A ladder of bounds on the lowest ¹Σg⁺, ³Σu⁺ and ¹Σu⁺ levels of Li₂He₂⁸⁺ (line with spacings R, 2R and R, R = 1 bohr)

Two electrons move in the continuum around fixed nuclei: Li(1), He(1), He(2) and Li(2) lie on a line in that order, with spacings R, 2R and R, where R = 1. In atomic units Ĥ = h₁ + h₂ + 1/r₁₂, with h = −∇²/2 − 3/r_Li(1) − 2/r_He(1) − 2/r_He(2) − 3/r_Li(2). Energies omit the nuclear repulsion, 2·6/1 + 4/2 + 2·6/3 + 9/4 = 20.25. The point group is D∞h, of whose rotations about the z axis only multiples of 45° are used to sort the states. In each of the sectors ¹Σg⁺ (totally symmetric), ³Σu⁺ (transforming like z) and ¹Σu⁺, the levels are E₀ ≤ E₁ ≤ …, with each multiplet counted once. Enclose E₀.

Bounds are rounded outwards (lower ones and ρ down, upper ones up). Percentage gaps come from the printed numbers.

The simplest bound unites the centres. With the hydrogen-like g_A = −∇²/2 − 10/r_A, h = (3/10)g_Li(1) + (1/5)g_He(1) + (1/5)g_He(2) + (3/10)g_Li(2), so dropping the repulsion and filling each g's shells gives at least −100 for singlets (1s²) and −62.5 for triplets (1s 2s). The states of h below −2.44 are counted by the eigenvalues above 1 of its Birman–Schwinger kernel. Expanding that in 2024 Sturmians, with a bound on the rest, shows that eigenvalue number 24 is at most 0.969, so there are only 23: 5×σg + 4×σu + 3×πu + 2×πg + δg + δu. Gaussian orbitals |i⟩ approximate those, and πg + σg + πu more allow for correlation. Bounds on their residuals prove h ≥ Σ eᵢ|i⟩⟨i| − 2.44(1 − P), where P projects on all 28. These are the main ones used below, with their radius about the centre of charge, their mean inverse distance from each kind of centre (which shows where they sit) and their e:

orbital | √⟨r²⟩ | ⟨1/r_Li(1)⟩ | ⟨1/r_He(1)⟩ | e
1σg | 1.87 | 1.46 | 0.86 | −8.171
1σu | 1.89 | 1.48 | 0.85 | −8.158
2σg | 1.40 | 0.84 | 1.19 | −6.176
2σu | 1.51 | 0.90 | 1.30 | −5.839
3σg | 1.8 | 0.56 | 0.82 | −3.863

¹Σg⁺ has 6·7/2 (σg⊗σg) + 4·5/2 (σu⊗σu) + 4·5/2 (πu⊗πu) + 3·4/2 (πg⊗πg) + 1·2/2 (δg⊗δg) + 1·2/2 (δu⊗δu) = 49 configurations. ³Σu⁺ has 6·4 (σg⊗σu) + 4·3 (πu⊗πg) + 1·1 (δg⊗δu) = 37 configurations. ¹Σu⁺ has 6·4 (σg⊗σu) + 4·3 (πu⊗πg) + 1·1 (δg⊗δu) = 37 configurations. Without repulsion a configuration has its bare energy, the sum of its e. A state with an electron outside P is only known to lie above −8.171 − 2.44 = −10.611, a ceiling on every bound from these orbitals. Bazley's projection restores part of the repulsion: by Cauchy–Schwarz, 1/r₁₂ is at least the operator that is (Q r₁₂ Q)⁻¹ on a set Q of configurations and 0 elsewhere, so that replacement lowers every level.

Alone in Q, a configuration is lifted by 1/⟨r₁₂⟩, which is less than its true ⟨1/r₁₂⟩, while the others stay at their bare energies. The lowest few are:

sector | configuration | bare | ⟨r₁₂⟩ | bare + 1/⟨r₁₂⟩ | ⟨1/r₁₂⟩
¹Σg⁺ | (1σg)² | −8.171 − 8.171 = −16.342 | 2.194 | −15.89 | 0.988
¹Σg⁺ | (1σu)² | −8.158 − 8.158 = −16.316 | 2.205 | −15.86 | 1.00
¹Σg⁺ | 1σg 2σg | −8.171 − 6.176 = −14.347 | 1.982 | −13.84 | 0.895
¹Σg⁺ | 1σu 2σu | −8.158 − 5.839 = −13.997 | 2.013 | −13.50 | 0.952
³Σu⁺ | 1σg 1σu | −8.171 − 8.158 = −16.329 | 3.599 | −16.05 | 0.287
³Σu⁺ | 1σu 2σg | −8.158 − 6.176 = −14.334 | 2.162 | −13.87 | 0.612
³Σu⁺ | 1σg 2σu | −8.171 − 5.839 = −14.010 | 2.160 | −13.55 | 0.640
³Σu⁺ | 1σu 3σg | −8.158 − 3.863 = −12.021 | 2.394 | −11.60 | 0.535
¹Σu⁺ | 1σg 1σu | −8.171 − 8.158 = −16.329 | 0.7997 | −15.08 | 1.70
¹Σu⁺ | 1σu 2σg | −8.158 − 6.176 = −14.334 | 1.982 | −13.83 | 0.877
¹Σu⁺ | 1σg 2σu | −8.171 − 5.839 = −14.010 | 2.003 | −13.51 | 0.946
¹Σu⁺ | 1σu 3σg | −8.158 − 3.863 = −12.021 | 2.363 | −11.60 | 0.625

With Q made of all configurations of the lowest orbitals (36 s in all), each sector's first two levels are bounded as follows:

orbitals | size of Q in ¹Σg⁺ | E₀ ≥ | E₁ ≥ | size of Q in ³Σu⁺ | E₀ ≥ | E₁ ≥ | size of Q in ¹Σu⁺ | E₀ ≥ | E₁ ≥
1 | 1 | −16.316 | −15.887 | 0 | −16.329 | −14.334 | 0 | −16.329 | −14.334
2 | 2 | −16.052 | −15.079 | 1 | −16.052 | −14.334 | 1 | −15.079 | −14.334
3 | 4 | −16.046 | −15.059 | 2 | −16.047 | −14.010 | 2 | −15.067 | −14.010
4 | 6 | −16.045 | −15.031 | 4 | −16.045 | −13.872 | 4 | −15.032 | −13.867
8 | 8 | −16.045 | −15.024 | 5 | −16.044 | −13.872 | 5 | −15.025 | −13.867
11 | 18 | −16.044 | −14.997 | 13 | −16.044 | −13.868 | 13 | −14.998 | −13.864
23 | 36 | −16.044 | −14.982 | 27 | −16.044 | −13.867 | 27 | −14.983 | −13.862
25 | 39 | −16.044 | −14.975 | 30 | −16.044 | −13.866 | 30 | −14.977 | −13.861
28 | 49 | −16.044 | −14.960 | 37 | −16.044 | −13.866 | 37 | −14.962 | −13.861

For a normalized ψ of K symmetrized correlated Gaussians, λ = ⟨Ĥ⟩ is an upper bound and r = (Ĥ − λ)ψ is the residual. If λ < ρ ≤ E₁, then (Ĥ − E₀)(Ĥ − ρ) ≥ 0, which gives Temple's E₀ ≥ λ − ‖r‖²/(ρ − λ). Even with half its kinetic energy, h is certified to stay above −16.6. So with T the electrons' kinetic energy and any s > 0, Ĥ + c ≥ (T + s)/2 for c = 33.2 + s/2. Dividing the product by Ĥ + c discounts the residual's short wavelengths, and gives the weighted bound E₀ ≥ λ − μ(ρ + c)/(ρ − λ) for a certified μ ≥ 2⟨r|(T + s)⁻¹|r⟩. Both norms are rounded up far enough to cover the rounding of λ.

¹Σg⁺ has ρ = −14.96, s = 10 and c = 38.2:

K | λ | ‖r‖² | μ | Temple's bound | weighted bound | seconds
4 | −15.896 | 28.3 | 0.218 | −46.2 | −21.309 | 0.3
8 | −16.008 | 19.3 | 0.0590 | −34.5 | −17.317 | 0.6
16 | −16.0342 | 11.1 | 0.0126 | −26.4 | −16.3068 | 1.3
32 | −16.0394 | 4.53 | 0.00162 | −20.24 | −16.0743 | 2.7
64 | −16.04013 | 1.58 | 0.000159 | −17.51 | −16.04356 | 7.8
128 | −16.040192 | 0.660 | 1.11×10⁻⁵ | −16.652 | −16.040431 | 23
256 | −16.0401960 | 0.311 | 1.35×10⁻⁶ | −16.329 | −16.0402251 | 89

In the last row ρ − λ = 1.0801960, so the weighted bound subtracts 1.35×10⁻⁶·23.24/1.0801960 ≤ 0.0000291.

³Σu⁺ has ρ = −13.866, s = 10 and c = 38.2:

K | λ | ‖r‖² | μ | Temple's bound | weighted bound | seconds
4 | −15.896 | 28.3 | 0.218 | −29.9 | −18.510 | 0.3
8 | −16.008 | 19.3 | 0.0590 | −25.02 | −16.679 | 0.6
16 | −16.0340 | 9.66 | 0.0131 | −20.49 | −16.1811 | 1.3
32 | −16.0393 | 3.89 | 0.00149 | −17.83 | −16.0560 | 3.0
64 | −16.03999 | 1.74 | 0.000143 | −16.841 | −16.04160 | 7.8
128 | −16.0400502 | 0.616 | 8.56×10⁻⁶ | −16.324 | −16.0401461 | 26
256 | −16.0400531 | 0.311 | 1.08×10⁻⁶ | −16.184 | −16.0400652 | 93

In the last row ρ − λ = 2.1740531, so the weighted bound subtracts 1.08×10⁻⁶·24.334/2.1740531 ≤ 0.0000121.

¹Σu⁺ has ρ = −13.861, s = 10 and c = 38.2:

K | λ | ‖r‖² | μ | Temple's bound | weighted bound | seconds
4 | −14.614 | 25.7 | 0.249 | −48.8 | −22.663 | 0.3
8 | −14.739 | 18.9 | 0.0927 | −36.3 | −17.309 | 0.7
16 | −14.776 | 10.3 | 0.0226 | −26.1 | −15.378 | 1.4
32 | −14.785 | 6.48 | 0.00554 | −21.80 | −14.931 | 2.6
64 | −14.7880 | 2.60 | 0.000628 | −17.60 | −14.8045 | 7.8
128 | −14.78828 | 0.888 | 5.31×10⁻⁵ | −15.746 | −14.78968 | 24
256 | −14.788299 | 0.342 | 5.28×10⁻⁶ | −15.158 | −14.788438 | 92

In the last row ρ − λ = 0.927299, so the weighted bound subtracts 5.28×10⁻⁶·24.339/0.927299 ≤ 0.000139.

Here are the lower bounds together. In brackets is each one's gap to the best upper bound, relative to the ionization energy (the ion's ground energy, from a separate trial function, less this level's upper bound: −8.169 + 16.040 = 7.871 for ¹Σg⁺, −8.169 + 16.040 = 7.871 for ³Σu⁺, −8.169 + 14.788 = 6.619 for ¹Σu⁺).

method | ¹Σg⁺ | ³Σu⁺ | ¹Σu⁺
united centres | −100 (1067%) | −62.5 (590%) | −100 (1287%)
bare | −16.342 (3.8%) | −16.329 (3.7%) | −16.329 (23%)
Bazley, one configuration | −16.316 (3.5%) | −16.052 (0.15%) | −15.079 (4.4%)
Bazley, 28 orbitals | −16.044 (0.048%) | −16.044 (0.050%) | −14.962 (2.6%)
Temple | −16.329 (3.7%) | −16.184 (1.8%) | −15.158 (5.6%)
weighted | −16.0402251 (0.00037%) | −16.0400652 (0.00015%) | −14.788438 (0.0021%)
E₀ ∈ | [−16.0402251, −16.0401960] | [−16.0400652, −16.0400531] | [−14.788438, −14.788299]

³Σu⁺ − ¹Σg⁺ is in [0.0001308, 0.0001720], and the first row whose bound on ³Σu⁺ proves that order is "weighted". ¹Σu⁺ − ¹Σg⁺ is in [1.2517580, 1.2519261], and the first row whose bound on ¹Σu⁺ proves that order is "Bazley, one configuration". Adding 20.25 for the centres puts ¹Σg⁺ above 4.209, at least 13.209 above separated ground-state Li²⁺ + Li²⁺ + He²⁺ + He²⁺ (−9/2 − 9/2 = −9). Adding 20.25 for the centres puts ³Σu⁺ above 4.209, at least 13.209 above separated ground-state Li²⁺ + Li²⁺ + He²⁺ + He²⁺. The lowest triplet is ³Σu⁺, as the same methods give ³Σg⁺ ≥ −13.892, ³Πu ≥ −12.058, ³Πg ≥ −12.047 and at least −10.736 in every other sector. The last trial functions have these means, which are not bounds (Σ runs over the electrons, and equivalent centres are averaged):

state | kinetic energy | r₁₂ | 1/r₁₂ | Σ1/r_Li(1) | Σ1/r_He(1)
¹Σg⁺ | 8.283 | 3.63 | 0.284 | 2.977 | 1.687
³Σu⁺ | 8.285 | 3.63 | 0.284 | 2.977 | 1.687
¹Σu⁺ | 6.920 | 0.960 | 1.382 | 2.628 | 1.831